Choosing moments to bound the energy of a C₁₂H₁₂ hydrocarbon with one hexagon in the Pariser–Parr–Pople model

The molecule is C₁₂H₁₂, with the SMILES C=CC=CC1=CC(=C)C(=C)C=C1. Its 12 carbons, numbered in that order, have one π orbital each, and the 12 bonds are 1–2–…–8, 9–10, 11–12, 5–12, 7–9 and 9–11. The Hamiltonian is H = −t Σ hᵢⱼ + U Σ nᵢ↑nᵢ↓ + Σ Vᵢⱼ(nᵢ − 1)(nⱼ − 1), where hᵢⱼ = Σσ (c†ᵢσ cⱼσ + h.c.) hops along a bond. Here t = 2.4 eV and U = 11.13 eV. The geometry is idealized as flat, with bonds of 1.4 Å, regular rings, radial bonds from the rings and 120° angles in the chains; 1–2–3–4, 2–3–4–5 and 3–4–5–6 are trans. The last sum has each pair of atoms once. At r Å apart, Vᵢⱼ is the Mataga–Nishimoto form U/(1 + Ur/14.4) rounded to 0.01 eV, which at the shortest distances gives 5.35 eV at 1.40 Å, 3.87 eV at 2.425 Å and 3.52 eV at 2.80 Å.

E₀ is the lowest energy of this finite lattice model with 12 π electrons. Which of nine families of constraints raise a lower bound on it most cheaply?

Bounds are rounded outwards (lower ones down, upper ones up). Unless stated otherwise, gaps and percentages come from the printed numbers.

The Hückel levels are ±5.449, ±4.248, ±3.256, ±2.888, ±1.439 and ±0.610 eV, so 12 free electrons close a shell below a gap of 1.220 eV, at a total of −35.78 eV. With the interaction, the best determinant found, which breaks spin symmetry with |n↑ − n↓| up to 0.77, gives E₀ ≤ −19.141 eV, and a Lanczos vector of spin 0 over 853,776 determinants gives E₀ ≤ −21.555 eV. Their difference, 2.414 eV, serves as the correlation energy.

A ground state makes the matrix ⟨A†B⟩ positive semidefinite for A, B in any list of operators, and has ⟨A†(Σnᵢ − 12)⟩ = 0, so the least ⟨H⟩ under these conditions is a lower bound. The first list has 1, cᵢσ, nᵢ, nᵢ↑nᵢ↓, cᵢ↑cᵢ↓, the spins Sᵢ and their adjoints. Averaging over spin rotations and particle–hole conjugation leaves 312 unknown moments, and the bound is −35.780 eV, which up to rounding is no better than dropping the interaction. No state has the optimal moments found. They make atom 2 empty, single and double with probabilities p₀ = 0.000, p₁ = 1.000 and p₂ = 0.000, for which Cauchy–Schwarz limits √(⟨h₁₂⟩² + ⟨h₂₃⟩²) to √(8p₁)(√p₀ + √p₂) = 0.00, yet they have √(1.740² + 0.967²) = 1.99.

At atom 5 the equations of motion are
  [c₅↑, H] = −2.4c₄↑ − 2.4c₆↑ − 2.4c₁₂↑ + 11.13n₅↓c₅↑ + φc₅↑,
  [n₅↓c₅↑, H] = 11.13n₅↓c₅↑ + φn₅↓c₅↑ − 2.4(n₅↓c₄↑ − S⁻₅c₄↓ + c†₄↓c₅↑c₅↓) − 2.4(n₅↓c₆↑ − S⁻₅c₆↓ + c†₆↓c₅↑c₅↓) − 2.4(n₅↓c₁₂↑ − S⁻₅c₁₂↓ + c†₁₂↓c₅↑c₅↓),
where φ = 5.35(n₄ − 1) + 5.35(n₆ − 1) + 5.35(n₁₂ − 1) + 3.87(n₃ − 1) + … is the potential of the other atoms.
They suggest some of these nine candidates, each taken together with adjoints, spin-rotated images and i ↔ j:
- Hubbard operators: nᵢ↓cᵢ↑ on the 12 atoms
- bond hops: c†ᵢσ cⱼσ′ on the 12 bonds
- spin-dressed electrons: Sᶻᵢcⱼ↑ + S⁻ᵢcⱼ↓ on the 12 bonds
- pair-dressed holes: c†ⱼ↓cᵢ↑cᵢ↓ on the 12 bonds
- electron triples: cᵢ↑cᵢ↓cⱼ↑ on the 12 bonds
- distant charge dressings: nᵢcₖ↑ on the 15 pairs i, k two bonds apart
- distant hops: c†ᵢσ cₖσ′ on the 15 pairs i, k two bonds apart
- two-site density matrices: ρ ⪰ 0 on the 12 bonds
- stationarity conditions: ⟨[H, A†B]⟩ = 0, true of any eigenstate, for A and B of the form cᵢ↑ or nᵢ↓cᵢ↑

Each round tries every candidate left. The table gives the share of the remaining gap that it closes, and in brackets the moments that it adds. Of those that close at least 2% and a third of the round's largest share, the best per added moment is kept. A row ends when its family is kept. We stop after six rounds. Figures for sets whose bounds aren't printed use unrounded values.

candidate | round 1 | round 2 | round 3 | round 4 | round 5 | round 6
Hubbard operators | 75% (96) | 65% (84)
bond hops | 84% (369) | 77% (369) | 46% (369)
spin-dressed electrons | 0% (249) | 38% (237) | 33% (357) | 44% (342)
pair-dressed holes | 43% (222) | 20% (222) | 5% (342) | 12% (312) | 14% (546) | 13% (546)
electron triples | 0% (159) | 5% (147) | 0% (147) | 5% (132) | 1% (132) | 0.5% (132)
distant charge dressings | 0% (347) | 6% (347) | 19% (497) | 5% (497) | 9% (793) | 13% (742)
distant hops | 0% (687) | 7% (687) | 0.1% (657) | 31% (587) | 19% (553)
two-site density matrices | 31% (12)
stationarity conditions | 0% (132) | 0% (132) | 0% (132) | 0% (132) | 0% (132) | 1% (117)

round | added | moments | largest block | seconds for the kept set | E₀ ≥ | gap/correlation energy
1 | two-site density matrices | 324 | 13 | 0.3 | −31.337 | 405%
2 | Hubbard operators | 408 | 24 | 0.4 | −24.995 | 143%
3 | bond hops | 777 | 25 | 1 | −23.409 | 77%
4 | spin-dressed electrons | 1119 | 48 | 1.8 | −22.587 | 43%
5 | distant hops | 1672 | 48 | 4.3 | −22.387 | 34%
6 | pair-dressed holes | 2218 | 72 | 8.4 | −22.275 | 30%

The spin-dressed electrons work together with the two-site density matrices: they raise the bound by under 0.001 eV in round 1, but by 3.697 eV in round 2. Once the Hubbard operators are in, the gain from bond hops falls from 7.575 eV to 1.586 eV. Leaving one family out of the final set multiplies its gap by 1.01 (two-site density matrices), 1.32 (Hubbard operators), 2.9 (bond hops), 1.67 (spin-dressed electrons), 1.23 (distant hops) and 1.16 (pair-dressed holes).

Here are some uncertified moments of the optima found, beside the trial state's. Spin correlations are left out where the energy needn't fix them yet.

moment | round 1 | round 2 | round 6 | trial state
⟨n₁↑n₁↓⟩ | 0.078 | 0.100 | 0.112 | 0.117
⟨n₂↑n₂↓⟩ | 0.078 | 0.143 | 0.145 | 0.147
⟨n₃↑n₃↓⟩ | 0.065 | 0.138 | 0.140 | 0.146
⟨n₄↑n₄↓⟩ | 0.064 | 0.135 | 0.139 | 0.144
⟨n₅↑n₅↓⟩ | 0.047 | 0.165 | 0.165 | 0.171
⟨n₆↑n₆↓⟩ | 0.047 | 0.128 | 0.137 | 0.147
⟨n₇↑n₇↓⟩ | 0.053 | 0.168 | 0.166 | 0.171
⟨h₁₂⟩ | 1.453 | 1.468 | 1.486 | 1.548
⟨h₂₃⟩ | 1.329 | 1.005 | 0.887 | 0.802
⟨h₃₄⟩ | 1.333 | 1.345 | 1.373 | 1.439
⟨h₄₅⟩ | 1.044 | 0.936 | 0.869 | 0.760
⟨h₅₆⟩ | 1.163 | 1.140 | 1.179 | 1.269
⟨h₅,₁₂⟩ | 1.150 | 1.020 | 0.936 | 0.889
⟨h₆₇⟩ | 1.161 | 1.054 | 1.000 | 0.892
⟨S₁·S₂⟩ | – | – | −0.447 | −0.472
⟨S₂·S₃⟩ | – | – | −0.181 | −0.137
⟨S₃·S₄⟩ | – | – | −0.390 | −0.405
⟨S₄·S₅⟩ | – | – | −0.173 | −0.116
⟨S₅·S₆⟩ | – | – | −0.285 | −0.307
⟨S₅·S₁₂⟩ | – | – | −0.180 | −0.152

With the multipliers checked in interval arithmetic, the families kept give −22.275 ≤ E₀ ≤ −21.555 eV. For the plain Hubbard model on the same graph, in units of t, here is the bracket with the first list and Hubbard operators, and the share of it that one more family closes.

model | Hubbard, U = 1t | Hubbard, U = 2t | Hubbard, U = 4t
E₀ ≤ | −12.171 | −9.946 | −6.835
E₀ ≥ | −12.373 | −10.510 | −7.924
bond hops | 0% | 2% | 3%
spin-dressed electrons | 53% | 55% | 55%
pair-dressed holes | 12% | 9% | 7%
electron triples | 0% | 0% | 0%
distant charge dressings | 16% | 9% | 4%
distant hops | 0% | 0% | 0%
two-site density matrices | 0% | 0% | 0%
stationarity conditions | 0% | 0% | 0%